Casimir bounds for Fe₆ as a sulfide-bridged octahedron

Sites 1, 3, 4, 6 are Fe²⁺ (s = 2); sites 2, 5 are Fe³⁺ (s = 5/2). H = Σ J Sᵢ·Sⱼ over 12 bonds (model values, cm⁻¹):
J = 250 on 1–5, 3–5, 4–5, 5–6
J = 150 on 1–2, 2–3, 2–4, 2–6
J = 100 on 1–3, 1–6, 3–4, 4–6
Bound E₀, the lowest of its 22,500 energies, by splitting H into solvable pieces.

Bounds are rounded outwards (lower ones down, upper ones up). Gaps come from the printed bounds.

If H is a sum of pieces, E₀ is at least the sum of their lowest eigenvalues. S(A) sums the spins on the sites A, so S(A)² = Σ s(s+1) + 2Σ Sᵢ·Sⱼ. Two such spins of sizes a and b, coupled to c (written a ⊗ b → c), have S(A)·S(B) = [c(c+1) − a(a+1) − b(b+1)]/2. Images are under the 8 symmetries generated by (3 6) and (1 3)(4 6).

Minimizing each bond, E₀ ≥ −4×150×2×(5/2 + 1) − 4×100×2×(2 + 1) − 4×250×2×(5/2 + 1) = −13600. That would need S₁·S(2,3,5,6) = −2×7 − 2×6 = −26, below its minimum −20.

A star is a site with some of its neighbours. A linear program shares the couplings among stars:
  50 S₁·S(2,3,5,6) ≥ −50×2×(9 + 1) = −1000; likewise S₃·S(1,2,4,5), S₄·S(2,3,5,6) and S₆·S(1,2,4,5)
  100 S₂·S(1,3,4,6) ≥ −100×(5/2)×(8 + 1) = −2250
  200 S₅·S(1,3,4,6) ≥ −200×(5/2)×(8 + 1) = −4500
Pairs in several pieces get their full J: 100 + 50 = 150 on 1–2; 2×50 = 100 on 1–3; 200 + 50 = 250 on 1–5 (and pairs equivalent by symmetry). So E₀ ≥ −4×1000 − 2250 − 4500 = −10750. No weights do better: ⟨Sᵢ·Sⱼ⟩ = −5.625 on 1–2, 1–5, 2–3, 2–4, 2–6, 3–5, 4–5, 5–6; −4.375 on 1–3, 1–6, 3–4, 4–6 obeys all such inequalities at this energy. But it makes S(1,2,3)² = 20.75 + 2×(−2×5.625 − 4.375) = −10.5, below its minimum 0.75.

Adding triangles:
  150 S₂·S(1,3,4,6) ≥ −150×(5/2)×(8 + 1) = −3375
  50 S₅·S(1,3,4,6) ≥ −50×(5/2)×(8 + 1) = −1125
  50 S(1,3,5)² ≥ 50×(1/2)×(3/2) = 37.5; likewise S(1,5,6)², S(3,4,5)² and S(4,5,6)²
Pairs in several pieces get their full J: 2×100 + 50 = 250 on 1–5 (and pairs equivalent by symmetry). Subtract the squares' s(s+1) terms, 200×8.75 + 400×6 = 4150. So E₀ ≥ −3375 − 1125 + 4×37.5 − 4150 = −8500. Bicliques such as S(1,4)·S(2,3,5,6) gain nothing.

S(A)², S(B)² and S(A)·S(B) commute, so mixed pieces are solvable too, bonded or not:
  150 S₂·S(1,3,4,6) + 15 S(1,3,4,6)² is least at 5/2 ⊗ 8 → 11/2: 150×(−22.5) + 15×72 = −2295
  250 S₅·S(1,3,4,6) + 35 S(1,3,4,6)² is least at 5/2 ⊗ 8 → 11/2: 250×(−22.5) + 35×72 = −3105
  −100 S₁·S₄ ≥ −100×2×2 = −400; likewise S₃·S₆
Pairs in several pieces get their full J: 70 + 30 = 100 on 1–3; 70 + 30 − 100 = 0 on 1–4 (and pairs equivalent by symmetry). Subtract the squares' s(s+1) terms, 200×6 = 1200. So E₀ ≥ −2295 − 3105 − 2×400 − 1200 = −7400.

Any state's mean energy bounds E₀ from above. A collinear state with 2, 5 down frustrates 1–3, 1–6, 3–4, 4–6 and gives −4×1250 − 4×750 + 4×400 = −6400. In a coupled state Sᵢ acts as gᵢS(A) (projection theorem), with g = 1 at first. Joining A to B adds the energy K times the product S(A)·S(B), where K = Σ J gᵢgⱼ over the bonds between them:
  Align S(1,3,4,6) to 8: g = 1/4, inner bonds 4×100×4 = 1600.
  Align S(2,5) to 5: g = 1/2.
  S(1,3,4,6) with S(2,5), 8 ⊗ 5 → 3: product (12 − 72 − 30)/2 = −45, K = 4×150×(1/4)×(1/2) + 4×250×(1/4)×(1/2) = 200, energy −9000.
So E₀ ≤ 1600 − 9000 = −7400, with S = 3.

method | certified E₀ | relative gap to −7400.0
12 bonds | ≥ −13600.0 | 84%
+ 66 stars | ≥ −10750.0 | 45%
+ 8 triangles | ≥ −8500.0 | 15%
+ 30 bicliques | ≥ −8500.0 | 15%
4 pieces as above | ≥ −7400.0 | 0
SDP, ⟨O†O⟩ ≥ 0 for O linear in the spins (5 moments, <0.1 s) | ≥ −9193.2 | 24%
SDP, O quadratic (33 moments, <0.1 s) | ≥ −7400.01 | <0.001%
collinear | ≤ −6400.0 | 14%
coupled | ≤ −7400.0 | 0

The bounds meet: E₀ = −7400 cm⁻¹ exactly, and the coupled state minimizes every piece of the last split at once.